Two qubits with ZZ coupling, and one mode with transverse coupling

With Pauli matrices X, Y, Z and an untruncated oscillator a, in units of a's quantum,
H = Z₁ + Z₂ + 0.5Z₁Z₂ + a†a + (X₁ + X₂)(a + a†).
Bound the ground energy E from below, by sums of squares and by constraints on the ground state's moments.

Bounds are rounded outwards (lower ones down, upper ones up). Gaps and percentages come from the printed numbers, unless stated otherwise.

H is real and commutes with Z₁Z₂(−1)^(a†a) and the relabelling (2 → 1, 1 → 2). A Ritz state with up to 20 quanta gives E ≤ −4.248496, which is S ≈ 2.75 below the uncoupled level at −1.500. Dropping the square A†A with A = X₁ + X₂ + a leaves −2 + Z₁ + Z₂ − 2X₁X₂ + 0.5Z₁Z₂, so E ≥ −4.5000, a gap of 0.091 S.

Any other squares A†A may be dropped too, if what remains acts on the qubits alone. Letting A combine a, a† and qubit operators of the same symmetry gives −4.2684, closing 92% of that gap. Further terms in A, the best pair first, with the runners-up in brackets:
Y₁Y₂a and Y₁Y₂a†: −4.2660, 93% closed (in their place, the pair with Z₁Z₂a would reach about −4.2663 and that with X₁X₂a −4.2683).
X₁X₂a and X₁X₂a†: −4.2547, 98% closed (in their place, the pair with Z₁Z₂a would reach about −4.2547 and that with (Z₁a + Z₂a) −4.2660).
(i(X₁Y₂a + Y₁X₂a)) and (i(X₁Y₂a† + Y₁X₂a†)): −4.2503, 99% closed (in their place, the pair with (Z₁a + Z₂a) would reach about −4.2503 and that with Z₁Z₂a −4.2547).

Pruned and rounded, such a certificate is H = R + Σ Qᵢⱼvᵢ†vⱼ, with Q positive semidefinite and given by its lower triangle:
v = (X₁ + X₂, i(Y₁ + Y₂), X₁Z₂ + Z₁X₂, i(Y₁Z₂ + Z₁Y₂), a, Y₁Y₂a, Y₁Y₂a†),
Q = [0.544; −0.138, 0.326; 0.035, −0.289, 0.285; −0.071, 0.208, −0.119, 0.502; 0.53, −0.05, −0.047, −0.014, 0.542; 0.011, −0.04, −0.037, −0.422, 0, 0.432; 0.025, −0.09, 0.084, −0.048, 0, 0, 0.026].
Expanding reproduces H's terms with oscillators, here up to adjoints and relabelling:
X₁a: 0.53 + 0.422 + 0.048 = 1
a†a: 0.542 + 0.432 + 0.026 = 1
iY₁a: 0.05 + 0.04 − 0.09 = 0
X₁Z₂a: −0.047 − 0.037 + 0.084 = 0
iY₁Z₂a: 0.011 − 0.025 + 0.014 = 0
What remains is R = −3.34 − 0.936X₁X₂ − 0.938Y₁Y₂ − 0.94Z₁Z₂, whose lowest eigenvalue gives E ≥ −4.282. This short version closes 87% of the first gap.

Allowing every A that is linear in the oscillator is the same as minimizing ⟨H⟩ over moments of degree 2 with all ⟨A†A⟩ ≥ 0, and gives −4.2503. An eigenstate also has ⟨[H, O]⟩ = 0, which that optimum violates. Of the most violated cases, these four gain most, with shares from unrounded bounds:
[H, X₁a] = −1 − X₁X₂ − X₁a + 2iY₁a + iY₁Z₂a has the mean 0.012. Imposed alone, it closes 5.4% of what is left.
[H, iY₁Z₂a] = Y₁Y₂ − Z₁Z₂ + X₁a + 2X₁Z₂a − iY₁Z₂a + 2(Y₁Y₂a² + Y₁Y₂a†a − Z₁Z₂a² − Z₁Z₂a†a) has the mean 0.022. Imposed alone, it closes under 1% of what is left.
[H, iY₁a] = −Z₁ − iY₁X₂ + 2X₁a − iY₁a + X₁Z₂a − 2(Z₁a² + Z₁a†a) has the mean 0.035. Imposed alone, it closes under 1% of what is left.
[H, X₁X₂a²] = −2(X₁a + X₂a) − 2X₁X₂a² + 2i(X₁Y₂a² + Y₁X₂a²) has the mean 0.14. Imposed alone, it closes under 1% of what is left.
A ground state has ⟨O†[H, O]⟩ ≥ 0 as well, since O cannot lower its energy. One case limits the fourth moment:
O = a²: ⟨2(X₁a†²a + X₂a†²a) + 2a†²a²⟩ ≤ 0.

In the table O runs over the products whose commutator fits the degree, and ⟨Oᵢ†[H, Oⱼ]⟩ is a positive matrix.
constraints | moments | lower bound | gap/S | time
degree 2: squares | 19 | −4.2503 | 6.6e-4 | 8 ms
and [H, O] | 19 | −4.2501 | 5.8e-4 | 9 ms
and O†[H, O] | 19 | −4.2501 | 5.8e-4 | 20 ms
degree 4: squares alone | 44 | −4.2503 | 6.6e-4 | 20 ms
and O†[H, O] for O = a² | 44 | −4.2498 | 4.7e-4 | 20 ms
and [H, O] | 44 | −4.24900 | 1.8e-4 | 20 ms
and O†[H, O] | 44 | −4.248572* | 2.8e-5 | 60 ms
*Proved, but the solver was too inaccurate to tell whether these constraints give more.
Squares of degree 4 alone gain nothing, as their quartic terms cannot cancel. The solver's residuals are bounded with the ground state's ‖aᵏψ‖ ≤ 2ᵏ, which follows from taking those powers for O. Maximizing ⟨H⟩ under the last row's constraints gives E ≤ −4.24820 with no trial state.

With ⟨H⟩ held below the Ritz bound, the sixth row encloses these moments of the equal mixture of ground states:
moment | first row's optimum (uncertified) | proved
⟨Z₁⟩ | −0.232 | [−0.237, −0.232]
⟨Z₁Z₂⟩ | −0.005 | [−0.001, 0.006]
⟨X₁a⟩ | −1.884 | [−1.886, −1.876]
⟨a²⟩ | 3.768 | [3.75, 3.78]
⟨a†a⟩ | 3.751 | [3.72, 3.76]